Is the ground state in a magnetic field rotationally symmetric?

(a) A particle in the plane has H = −∇² − BL + B²r²/4 + v, with L its angular momentum, B = 4 and v = 4r + 1/r². Let E(m) be its lowest energy with L = m. Without a field the ground state has m = 0. Prove or refute that it still has.
(b) As in (a), with v = 4r + 4/r².
(c) As in (a), with v = 4r + 16/r².

Bounds are rounded outwards (lower ones down, upper ones up). Differences and percentages come from the rounded numbers as printed.

(a) For ψ = rᵐe^(imθ)f(r) with m ≥ 0, f is a radial function in 2m + 2 dimensions with V = v + B²r²/4 − mB, and E(−m) = E(m) + 2mB.

For m = 1, V = 4r² + 4r − 4 + 1/r². Take f = φ = r² e^(−4r), so that f′/φ = 2/r − 4. Averaging over the normalized φ², ⟨rⁿ⁺¹⟩/⟨rⁿ⟩ = (n + 8)/8, so ⟨1/r²⟩ = 32/21, ⟨1/r⟩ = 8/7, ⟨r⟩ = 1 and ⟨r²⟩ = 9/8. Then
  kinetic = ⟨16 − 16/r + 4/r²⟩ = 16 − 128/7 + 128/21 = 80/21
  potential = ⟨4r² + 4r − 4 + 1/r²⟩ = 9/2 + 4 − 4 + 32/21 = 253/42
and E(1) ≤ 80/21 + 253/42 = 59/6 < 9.84.

For m = 0, V = 4r² + 4r + 1/r². For real W(r), integrating ‖ψ′ + Wψ‖² by parts gives H = A†A + U, with A = d/dr + W and U = V + div W − W², where div W = W′ + W/r (it is enough to treat ψ that vanish near r = 0). As A†A ≥ 0, E(0) ≥ inf U, and a number lies under U if the difference can be written with no negative term. With W = br + a/r, U = (4 − b²)r² + 4r + 2b − 2ab + (1 − a²)/r², and inf U is largest near a = −0.741 and b = 2.00. For W = 2r − 1/(2r),
  div W = 4 and W² = 4r² − 2 + 1/(4r²)
  U = 4r + 6 + 3/(4r²)
  r²(U − 51/5) = 4r³ − 21r²/5 + 3/4 = (r − 7/10)²(4r + 7/5) + 8/125 ≥ 0
so E(0) ≥ 51/5 = 10.2.

So the claim is false. Uncertified, the levels for m = 0 to 3 are 11.559, 9.624, 9.626 and 10.030. The proved E(0) − E(1) ≥ 10.2 − 9.84 = 0.36 is 19% of the numerical difference.

(b) For m = 3, V = 4r² + 4r − 12 + 4/r². Take f = φ = r⁴ e^(−6r), so that f′/φ = 4/r − 6. Averaging over the normalized φ², ⟨rⁿ⁺¹⟩/⟨rⁿ⟩ = (n + 16)/12, so ⟨1/r²⟩ = 24/35, ⟨1/r⟩ = 4/5, ⟨r⟩ = 4/3 and ⟨r²⟩ = 17/9. Then
  kinetic = ⟨36 − 48/r + 16/r²⟩ = 36 − 192/5 + 384/35 = 60/7
  potential = ⟨4r² + 4r − 12 + 4/r²⟩ = 68/9 + 16/3 − 12 + 96/35 = 1144/315
and E(3) ≤ 60/7 + 1144/315 = 3844/315 < 12.21.

For m = 0, V = 4r² + 4r + 4/r². With W = ar, U = (4 − a²)r² + 4r + 2a + 4/r², and inf U is largest near a = 1.10. For W = r,
  div W = 2 and W² = r²
  U = 3r² + 4r + 2 + 4/r²
  r²(U − 51/4) = 3r⁴ + 4r³ − 43r²/4 + 4 = r(r − 1)²(3r + 10) + (25/4)(r − 4/5)² ≥ 0
so E(0) ≥ 51/4 = 12.75.

So the claim is false. Uncertified, the levels for m = 0 to 5 are 16.487, 13.626, 12.453, 12.108, 12.131 and 12.323. The proved E(0) − E(3) ≥ 12.75 − 12.21 = 0.54 is 12% of the numerical difference.

(c) For m = 5, V = 4r² + 4r − 20 + 16/r². Take f = φ = r⁷ e^(−15r/2), so that f′/φ = 7/r − 15/2. Averaging over the normalized φ², ⟨rⁿ⁺¹⟩/⟨rⁿ⟩ = (n + 26)/15, so ⟨1/r²⟩ = 3/8, ⟨1/r⟩ = 3/5, ⟨r⟩ = 26/15 and ⟨r²⟩ = 78/25. Then
  kinetic = ⟨225/4 − 105/r + 49/r²⟩ = 225/4 − 63 + 147/8 = 93/8
  potential = ⟨4r² + 4r − 20 + 16/r²⟩ = 312/25 + 104/15 − 20 + 6 = 406/75
and E(5) ≤ 93/8 + 406/75 = 10223/600 < 17.04.

For m = 0, V = 4r² + 4r + 16/r². With W = ar, U = (4 − a²)r² + 4r + 2a + 16/r², and inf U is largest near a = 0.569. For W = r,
  div W = 2 and W² = r²
  U = 3r² + 4r + 2 + 16/r²
  r²(U − 62/3) = 3r⁴ + 4r³ − 56r²/3 + 16 = (r − 4/3)²(3r² + 12r + 8) + 16/9 ≥ 0
so E(0) ≥ 62/3 > 20.66.

So the claim is false. Uncertified, the levels for m = 0 to 5 are 25.946, 22.517, 20.131, 18.560, 17.562 and 16.951. The proved E(0) − E(5) ≥ 20.66 − 17.04 = 3.62 is 40% of the numerical difference.